Freezing one spin at a time: a lower bound for a 2×8 ladder in the Hubbard model

The 16 sites have one orbital each, and the 22 bonds are 1–2–…–8, 9–10–…–16, 1–9, 2–10, 3–11, 4–12, 5–13, 6–14, 7–15 and 8–16. The Hamiltonian is H = −t Σ hᵢⱼ + U Σ nᵢ↑nᵢ↓, where hᵢⱼ = Σσ (c†ᵢσ cⱼσ + h.c.) hops along a bond. Here t = 1 and U = 8, so energies are in units of t.

We bound E₀, the lowest energy of this finite lattice model with 14 electrons, from below using only 16×16 matrices.

Bounds are rounded outwards (lower ones down, upper ones up), unless marked “about”. Gaps and percentages come from the printed numbers.

The one-electron levels are ±2.8794, ±2.5321, ±2, ±1.3473, ±0.8794, ±0.6527, ±0.5321 and 0 (twice), so 14 free electrons close a shell below a gap of 0.5321. Minimizing the one-body part and the interaction separately gives about −21.65. From above, the best determinant found, with Sᶻ = 1, gives −7.250 and a matrix-product state of bond dimension 200 gives E₀ ≤ −9.678, a correlation energy of 2.428.

Every multiplet has a state with seven electrons of each spin. Write H = H↑ + H↓, where H↑ has the up spins' one-body terms and half of the interaction. The down electrons don't move in H↑ (a Falicov–Kimball model), so its minimum is found by freezing them on seven sites, raising those by 4, and filling the lowest seven levels. H↓ has the same minimum. There are 11,440 patterns, in 2,860 symmetry classes, and all were bounded in interval arithmetic in 0.1 s. These are the lowest eight and the highest two. A bond is cut if just one of its ends holds a frozen electron.

frozen on | equivalent patterns | bonds cut | moving electrons there | energy ≥
{1, 4, 7, 8, 9, 12, 15} | 4 | 10 | 0.40 | −5.8325
{1, 4, 6, 8, 9, 12, 13} | 4 | 12 | 0.42 | −5.7997
{1, 6, 8, 9, 12, 13, 15} | 4 | 14 | 0.45 | −5.7889
{1, 3, 5, 8, 9, 10, 16} | 4 | 11 | 0.38 | −5.7832
{1, 2, 8, 9, 11, 13, 15} | 4 | 14 | 0.45 | −5.7831
{1, 4, 8, 9, 12, 13, 15} | 4 | 12 | 0.42 | −5.7789
{1, 2, 4, 8, 9, 11, 13} | 4 | 14 | 0.46 | −5.7713
{1, 2, 4, 8, 9, 11, 15} | 4 | 14 | 0.46 | −5.7674
{2, 5, 6, 7, 10, 11, 15} | 4 | 11 | 0.44 | −4.6397
{2, 3, 6, 7, 10, 11, 12} | 4 | 9 | 0.33 | −4.6070

With {1, 4, 7, 8, 9, 12, 15} frozen, the filled levels are −2.292, −2.108, −0.595, −0.358, −0.280, −0.120 and −0.081, and the next is 1.568. Before rounding, the filled levels add up to the table's first energy, so E₀ ≥ 2×(−5.8325) = −11.6650. That closes 83% of the distance from −21.65 to the upper bound and leaves 82% of the correlation energy.

Nothing yet makes the frozen and the moving electrons share one density, as the two spins do at Sᶻ = 0 in any multiplet. Adding Σ wᵢ(nᵢ↑ − nᵢ↓) to H↑ and subtracting it from H↓ leaves H unchanged, and keeps the halves mirror images. A moving electron now pays wᵢ and a frozen one −wᵢ. The table gives mean densities per spin and site for the pattern above, each rounded on its own, and tuned values of w, with w₁ = 0.

equivalent sites | frozen | moving | trial state | w
1, 8, 9, 16 | 3/4 | 0.26 | 0.47 | 0
2, 7, 10, 15 | 1/2 | 0.39 | 0.45 | 0.06
3, 6, 11, 14 | 0 | 0.71 | 0.43 | 0.06
4, 5, 12, 13 | 1/2 | 0.39 | 0.40 | 0.06

lowest patterns now | bonds cut | filled levels' sum ≥ | Σw over the pattern | energy ≥
{1, 4, 7, 8, 9, 12, 15} | 10 | −5.4740 | 0.24 | −5.7140
{2, 3, 5, 6, 9, 10, 12} | 12 | −5.3475 | 0.36 | −5.7075
{1, 4, 5, 6, 9, 12, 14} | 9 | −5.4074 | 0.3 | −5.7074
{2, 3, 5, 6, 9, 11, 12} | 12 | −5.3414 | 0.36 | −5.7014
{1, 2, 3, 6, 9, 11, 14} | 9 | −5.3984 | 0.3 | −5.6984
{3, 4, 6, 7, 8, 11, 13} | 12 | −5.3340 | 0.36 | −5.6940

So E₀ ≥ 2×(−5.7140) = −11.4280, and the gap shrinks by 12%, to 72% of the correlation energy. For other U and electron numbers N the same steps give:

U | N | a lowest pattern at w = 0 | bonds cut | E₀ ≥ | with tuned w | E₀ ≤ (determinant)
−4 | 14 | {1, 3, 5, 8, 10, 12, 14} | 19 | −39.901 | −39.875 | −36.670
0.5 | 14 | {1, 4, 8, 10, 12, 13, 15} | 15 | −20.276 | −20.212 | −20.105
2 | 14 | {1, 4, 8, 10, 12, 13, 15} | 15 | −17.037 | −16.955 | −15.507
4 | 14 | {1, 6, 8, 9, 12, 13, 15} | 14 | −14.296 | −14.231 | −11.078
16 | 14 | {1, 4, 5, 8, 9, 12, 16} | 9 | −9.952 | −9.747 | −5.721
8 | 8 | {1, 8, 9, 16} | 4 | −15.057 | −14.754 | −11.538
8 | 10 | {1, 3, 8, 9, 16} | 7 | −15.384 | −15.050 | −10.746
8 | 12 | {1, 5, 8, 9, 11, 16} | 10 | −14.132 | −13.784 | −9.274
8 | 16 | {2, 4, 6, 8, 9, 11, 13, 15} | 22 | −8.662 | −8.662 | −5.251
8 | 18 | {2, 3, 5, 6, 8, 10, 11, 13, 14} | 10 | 4.335 | 4.572 | 8.731
8 | 20 | {2, 3, 5, 6, 7, 10, 11, 12, 13, 15} | 10 | 17.868 | 18.216 | 22.726